Testing whether energies add for a particle on the 3-sphere

(a) A particle on the unit 3-sphere has H = −∇² + V with V = 4 cos θ + cos²θ (ħ²/2m = 1), where θ is the angle from a pole. E₀ is its lowest energy. The ground state has no node, so work among functions of θ alone. Here ∇²ψ = ψ″ + 2ψ′ cot θ, with weight sin²θ. With c = cos θ ∈ [−1, 1], V = c² + 4c. Let e₁ and e₂ be the corresponding energies with V replaced by V₁ = 4c and by V₂ = c². Prove or refute the claim E₀ ≥ e₁ + e₂.
(b) As in (a), with V = 4 cos θ + 10 cos²θ (which becomes 10c² + 4c), V₁ = 10c² and V₂ = 4c.

Bounds are rounded outwards (lower ones down, upper ones up). Percentages and bounds on e₁ + e₂ come from the rounded numbers as printed.

(a) Adding the two Hamiltonians counts the kinetic energy twice, so the claim is not automatic. For real W(θ), integrating ‖ψ′ + Wψ‖² by parts gives H = A†A + U, with A = d/dθ + W and U = V + div W − W², where div W = W′ + 2W cot θ. As A†A ≥ 0, H ≥ inf U, and a number lies under U if the difference can be written with no negative term.

For V₁. Take ψ = 1 − 4c/3 + 2c²/3, so that ψ′ = (4/3 − 4c/3) sin θ. Averaging over the normalized measure, ⟨cⁿ⁺²⟩/⟨cⁿ⟩ = (n + 1)/(n + 4) and odd moments vanish, so ⟨c²⟩ = 1/4 and ⟨c⁴⟩ = 1/8. Then
  norm = ⟨4c⁴/9 − 16c³/9 + 28c²/9 − 8c/3 + 1⟩ = 1/18 + 7/9 + 1 = 11/6
  kinetic = ⟨−16c⁴/9 + 32c³/9 − 32c/9 + 16/9⟩ = −2/9 + 16/9 = 14/9
  potential = ⟨16c⁵/9 − 64c⁴/9 + 112c³/9 − 32c²/3 + 4c⟩ = −8/9 − 8/3 = −32/9
and e₁ ≤ (14/9 − 32/9)/(11/6) = −12/11 < −1.090.

For V₂. Take ψ = 1 − c²/6, so that ψ′ = (c/3) sin θ. Averaging over the normalized measure, ⟨cⁿ⁺²⟩/⟨cⁿ⟩ = (n + 1)/(n + 4) and odd moments vanish, so ⟨c²⟩ = 1/4, ⟨c⁴⟩ = 1/8 and ⟨c⁶⟩ = 5/64. Then
  norm = ⟨c⁴/36 − c²/3 + 1⟩ = 1/288 − 1/12 + 1 = 265/288
  kinetic = ⟨−c⁴/9 + c²/9⟩ = −1/72 + 1/36 = 1/72
  potential = ⟨c⁶/36 − c⁴/3 + c²⟩ = 5/2304 − 1/24 + 1/4 = 485/2304
and e₂ ≤ (1/72 + 485/2304)/(265/288) = 517/2120 < 0.244.

For V. With W = (bc + a) sin θ, U = b²c⁴ + 2abc³ + (a² − b² + 4b + 1)c² + (−2ab + 3a + 4)c − a² − b, and inf U is largest near a = −1.04 and b = −0.306. For W = (−3c/10 − 21/20) sin θ,
  div W = −6c²/5 − 63c/20 + 3/10 and W² = −9c⁴/100 − 63c³/100 − 81c²/80 + 63c/100 + 441/400
  U = 9c⁴/100 + 63c³/100 + 13c²/16 + 11c/50 − 321/400
  U + 59/72 = (c + 1/6)²[(c + 1)(9c/100 + 51/100) + 1/10] ≥ 0
so E₀ ≥ −59/72 > −0.820.

So e₁ + e₂ ≤ −0.846 < −0.820 ≤ E₀, and the claim is true here. Numerically (uncertified) e₁ ≈ −1.0973, e₂ ≈ 0.2424 and E₀ ≈ −0.7490, so the sum is off by 4.7% of the zero-point energy (2.25).

(b) For V₁. Take ψ = 1 − 2c²/3, so that ψ′ = (4c/3) sin θ. Averaging over the normalized measure, ⟨cⁿ⁺²⟩/⟨cⁿ⟩ = (n + 1)/(n + 4) and odd moments vanish, so ⟨c²⟩ = 1/4, ⟨c⁴⟩ = 1/8 and ⟨c⁶⟩ = 5/64. Then
  norm = ⟨4c⁴/9 − 4c²/3 + 1⟩ = 1/18 − 1/3 + 1 = 13/18
  kinetic = ⟨−16c⁴/9 + 16c²/9⟩ = −2/9 + 4/9 = 2/9
  potential = ⟨40c⁶/9 − 40c⁴/3 + 10c²⟩ = 25/72 − 5/3 + 5/2 = 85/72
and e₁ ≤ (2/9 + 85/72)/(13/18) = 101/52 < 1.95.

For V₂. Take ψ = 1 − c, so that ψ′ = sin θ. Averaging over the normalized measure, ⟨cⁿ⁺²⟩/⟨cⁿ⟩ = (n + 1)/(n + 4) and odd moments vanish, so ⟨c²⟩ = 1/4. Then
  norm = ⟨c² − 2c + 1⟩ = 1/4 + 1 = 5/4
  kinetic = ⟨−c² + 1⟩ = −1/4 + 1 = 3/4
  potential = ⟨4c³ − 8c² + 4c⟩ = −2
and e₂ ≤ (3/4 − 2)/(5/4) = −1.

For V. With W = (bc + a) sin θ, U = b²c⁴ + 2abc³ + (a² − b² + 4b + 10)c² + (−2ab + 3a + 4)c − a² − b, and inf U is largest near a = −0.636 and b = −1.83. For W = (−19c/10 − 13/20) sin θ,
  div W = −38c²/5 − 39c/20 + 19/10 and W² = −361c⁴/100 − 247c³/100 + 51c²/16 + 247c/100 + 169/400
  U = 361c⁴/100 + 247c³/100 − 63c²/80 − 21c/50 + 591/400
  U − 34/25 = (361/100)(c² + 13c/38 − 1/6)² + (1 − c)(c/150 + 3/200) + 1/450 ≥ 0
so E₀ ≥ 34/25 = 1.36.

So e₁ + e₂ ≤ 0.95 < 1.36 ≤ E₀, and the claim is true here. Numerically (uncertified) e₁ ≈ 1.924, e₂ ≈ −1.097 and E₀ ≈ 1.498, so the sum is off by 35% of the zero-point energy (1.90).